Temple and Schur bounds for Ni₄ as a square with coupled diagonals

All 4 sites are Ni²⁺ (s = 1). H = Σ J Sᵢ·Sⱼ over 6 bonds (model values, cm⁻¹):
J = 14 on 1–4
J = 12 on 3–4
J = 8 on 2–4
J = −8 on 1–3
J = 4 on 1–2, 2–3
Bound E(S), the lowest energy of total spin S, and find the ground state's spin.

Bounds are rounded outwards (lower ones down, upper ones up), and the squared elements w and the terms of Schur's sum are rounded up. Errors and differences come from the printed numbers.

With S(…) summing spins, H is H₀ = −8 S₁·S₃ + 12 S(1,3)·S₄ + 4 S(1,3,4)·S₂ plus V = 2 S₁·S₄ + 4 S₂·S₄. If S(1,3) and S(1,3,4) have spins a and b, H₀ has Kambe's levels ε = −10 a(a+1) + 4 b(b+1) + 2 S(S+1). Piece by piece,
  2 S₄·S(1,2) ≥ −2×1×(2 + 1) = −6
  2 S₂·S₄ ≥ −2×1×(1 + 1) = −4
Pairs in several pieces get their full J: 2×2 = 4 on 2–4. So V ≥ −6 − 4 = −10.

By Weyl, a sector's nth level is at least its nth ε − 10; ρ is this bound for n = 2. Its first Kambe state has ⟨H⟩ = η ≥ E, where each bond of V adds J × projection factors × the dot product of the groups it joins. V's squared elements w to other states follow from 6j symbols, and only nonzero ones are listed. Temple gives E ≥ η − Σw/(ρ − η) if η < ρ. The Schur complement gives E ≥ L if L < ρ and Σ w/(ε − 10 − L) ≤ η − L.

S = 0, 3 multiplets: (a, b) = (2, 1) at ε = −52, (1, 1) at −12, (0, 1) at 8.
  η = −52 + 2×(1/2)×(−3) + 4×(−1/2)×(−2) = −51, and ρ = −22.
  To (1, 1) at −12: w = 2²×5/12 < 1.667
  Temple: E ≥ −51 − 1.667/29 ≥ −51.0575.
  Schur: L = −51.0574 works, as 1.667/29.0574 ≤ 0.05737 ≤ 0.0574.

S = 1, 6 multiplets: (a, b) = (2, 1) at ε = −48, (2, 2) at −32, (1, 0) at −16, (1, 1) at −8, …
  η = −48 + 2×(1/2)×(−3) + 4×(−1/2)×(−1) = −49, and ρ = −42.
  To (2, 2) at −32: w = 4²×3/4 = 12
  To (1, 1) at −8: w = 2²×5/12 < 1.667
  Temple: E ≥ −49 − 13.667/7 ≥ −50.9525.
  Schur: L = −50.4684 works, as 12/8.4684 + 1.667/32.4684 ≤ 1.41704 + 0.05135 = 1.46839 ≤ 1.4684.

S = 2, 6 multiplets: (a, b) = (2, 1) at ε = −40, (2, 2) at −24, (1, 1) at 0, (2, 3) at 0, …
  η = −40 + 2×(1/2)×(−3) + 4×(−1/2) = −45, and ρ = −34.
  To (2, 2) at −24: w = 4²×27/20 = 21.6
  To (1, 1) at 0: w = 2²×5/12 < 1.667
  Temple: E ≥ −45 − 23.267/11 ≥ −47.1152.
  Schur: L = −46.7408 works, as 21.6/12.7408 + 1.667/36.7408 ≤ 1.69535 + 0.04538 = 1.74073 ≤ 1.7408.

Diagonalization certifies −51.049100 ≤ E(0) ≤ −51.049099. Errors from that upper end, relative to η − E ≈ −51 + 51.049099 = 0.049099, with Schur and Ritz keeping the lowest Kambe states exactly:
  Weyl: ≥ −62 (22304%)
  Temple: ≥ −51.0575 (17%)
  1 state: ≥ −51.0574 (17%), ≤ −51 (100%)
  2 states: ≥ −51.049106 (0.014%), ≤ −51.04894 (0.32%)
Second-order perturbation theory, −51 − 1.667/40 ≈ −51.0417, is too high by 15% of η − E.

For other spins Weyl gives E(3) ≥ −22 from (2, 2), E(4) ≥ 18 from (2, 3). So S = 0 is lowest, by between −50.4684 + 51.049099 = 0.580699 and −49 + 51.0491 = 2.0491 cm⁻¹.